XY network of six spins with a mode that stretches one bond and shortens another

With Pauli matrices X, Y, Z, and no cut-off on the quanta, whose energy is the unit,
H = h + a†a + gV(a + a†), g = 0.3,
h = 0.5(X₁ + X₂ + X₃ + X₄ + X₅ + X₆) + X₁X₂ + Y₁Y₂ + X₁X₆ + Y₁Y₆ + X₂X₃ + Y₂Y₃ + X₂X₆ + Y₂Y₆ + X₃X₄ + Y₃Y₄ + X₃X₅ + Y₃Y₅ + X₄X₅ + Y₄Y₅ + X₅X₆ + Y₅Y₆,
V = X₄X₅ + Y₄Y₅ − X₅X₆ − Y₅Y₆.
Enclose the lowest energy E.

Bounds are rounded outwards (lower ones down, upper ones up). Gaps come from the printed numbers.

h has the lowest level −6.967. With |A|² = A†A, dropping |a + gV|² leaves h − 0.09V² ≥ −7.430, where
V² = 4 − 2(Z₄Z₅ + X₄X₆ + Y₄Y₆ + Z₅Z₆).
The bound ignores the commutators
C = [h, V] = i(Y₄Z₅ + Z₄Y₅ − Y₅Z₆ − Z₅Y₆) − 2i(X₁Y₅Z₆ − Y₁X₅Z₆ + X₂Y₅Z₆ − Y₂X₅Z₆ − X₃Y₄Z₅ − X₃Z₄Y₅ + Y₃X₄Z₅ + Y₃Z₄X₅ + X₃Z₅Y₆ − Y₃Z₅X₆) − 4i(X₄Z₅Y₆ − Y₄Z₅X₆),
D = [V, C] = −2(X₄ + X₆) − 4X₅ − 4(X₁X₆ + Y₁Y₆ + X₂X₆ + Y₂Y₆ + X₃X₄ + Y₃Y₄) − 8(X₃X₅ + Y₃Y₅ + X₄X₅ + Y₄Y₅ + X₅X₆ + Y₅Y₆) − 2(X₄Y₅Y₆ − X₄Z₅Z₆ + Y₄Y₅X₆ − Z₄Z₅X₆) + 4Y₄X₅Y₆ + 4(X₁X₄Z₅Z₆ + Y₁Y₄Z₅Z₆ + X₂X₄Z₅Z₆ + Y₂Y₄Z₅Z₆ − X₃X₄Y₅Y₆ − X₃Y₄Y₅X₆ + X₃Z₄Z₅X₆ − Y₃X₄X₅Y₆ − Y₃Y₄X₅X₆ + Y₃Z₄Z₅Y₆) + 8(X₃Y₄X₅Y₆ + Y₃X₄Y₅X₆),
C†C = 76 + 4(X₁ + X₂) + 12X₃ + 8(X₄ + X₆) + 8(X₁X₂ + Y₁Y₂ − Z₁Z₅ − Z₂Z₅ − Z₃Z₄ − Z₃Z₅ − Z₃Z₆ + Y₄Y₅ − X₄X₆) + 16(X₃X₄ + Y₃Y₄ + X₃X₆ + Y₃Y₆) + 10(X₄X₅ − Y₄Y₆) − 34Z₄Z₆ + 2X₅X₆ − 4(X₁Z₄Z₆ − X₁X₅X₆ − Y₁Y₅X₆ + X₂Z₄Z₆ − X₂X₅X₆ − Y₂Y₅X₆ − Y₃X₄Y₅ − Y₃Y₄X₅ + X₃Z₄Z₆ − Y₃X₄Y₆ − Y₃Y₄X₆ − X₃X₅X₆ − Y₃X₅Y₆) + 8(X₃X₄X₅ − X₃Y₄Y₆) + 16(X₄X₅X₆ + Y₄X₅Y₆) − 8(X₁X₃Z₄Z₆ + Y₁Y₃Z₄Z₆ − X₁X₃X₅X₆ − X₁Y₃X₅Y₆ − Y₁X₃Y₅X₆ − Y₁Y₃Y₅Y₆ + X₂X₃Z₄Z₆ + Y₂Y₃Z₄Z₆ − X₂X₃X₅X₆ − X₂Y₃X₅Y₆ − Y₂X₃Y₅X₆ − Y₂Y₃Y₅Y₆ + Z₃Z₄X₅X₆ + Z₃Z₄Y₅Y₆) + 16(X₁X₄X₅X₆ + X₁Y₄X₅Y₆ + Y₁X₄Y₅X₆ + Y₁Y₄Y₅Y₆ + X₂X₄X₅X₆ + X₂Y₄X₅Y₆ + Y₂X₄Y₅X₆ + Y₂Y₄Y₅Y₆ + X₃X₄X₅X₆ + X₃Y₄X₅Y₆ + Y₃X₄Y₅X₆ + Y₃Y₄Y₅Y₆).

Eigenstates have ⟨[H, Va]⟩ = ⟨(C − V)a − gV²⟩ = 0. Adding cg times this and its adjoint turns the square into |a + g(1 − c)V − gcC|², and leaves h − g²[(1 + c²)V² − c(1 − c)D + c²C†C]. Its lowest level, a lower bound on E for any c, is at least −7.370 at c = 0.03, −7.342 at 0.05, −7.314 at 0.1, −7.347 at 0.15 and −7.445 at 0.2 (near the best of eleven values tried, 20 ms in all). For c = 0.1 the operator is
h − 0.0909V² + 0.0081D − 0.0009C†C.

The adiabatic bound works with the coordinate q = (a + a†)/2 instead. The zero-point energy of an oscillator of frequency κ gives a†a ≥ (1 − κ²)q² − (1 − κ)/2, and what is left can be minimized at each q. The lowest level of h + 0.6qV is concave in q, so it lies above its chords, and its slope is at most 1.74 in size. At q = −1.2, −1, …, 1.2 it is at least −8.327, −8.067, −7.815, −7.574, −7.346, −7.14, −6.967, −6.88, −6.899, −6.983, −7.115, −7.283, −7.478. With κ = 0.45 the worst piece is −6.851 + 1.205q + 0.7975q² − 0.275, at q ≈ −0.755, so E ≥ −7.582. A finer and wider grid gives −7.580 at κ = 0.45, and a coherent state at q = −0.6 gives E ≤ −7.213.

Ritz gives −7.181 with 1 quantum, −7.239 with 2 and −7.25486 with 4. From below, E ≥ x if every 64×64 pivot Fₙ = h + n − x − (n + 1)g²VFₙ₊₁⁻¹V is positive, where a completed square shows Fₙ ≥ n/2 for large n. With that and Ritz at 16 quanta, E is in [−7.2551967, −7.2551966] (0.1 s). Relative to the shift from h's level (≈ 0.288) the gaps are 61% (square), 20% (commutator) and 113% (adiabatic).

uncertified means | h | V² | D | C†C
lowest level at c = 0 | −6.94 | 5.41 | 26.14 | 97.10
at c = 0.1 | −6.93 | 5.52 | 25.18 | 97.57
Ritz state, with ⟨a†a⟩ ≈ 0.31 | −6.87 | 5.61 | 25.19 | 102.33

As g varies, with the lower bounds on the left:
g | square | commutator (c) | adiabatic (κ) | E | coherent state
0.075 | −6.995 | −6.987 (0.1) | −7.074 (0.88) | [−6.982, −6.981] | −6.975
0.15 | −7.078 | −7.047 (0.1) | −7.208 (0.75) | [−7.029, −7.028] | −7.008
0.225 | −7.221 | −7.153 (0.1) | −7.374 (0.6) | [−7.115, −7.114] | −7.079
0.3 | −7.430 | −7.314 (0.1) | −7.580 (0.45) | [−7.256, −7.255] | −7.213
0.45 | −8.071 | −7.856 (0.1) | −8.175 (0.2) | [−7.768, −7.767] | −7.729
0.6 | −9.059 | −8.812 (0.05) | −9.115 (0.1) | [−8.673, −8.672] | −8.641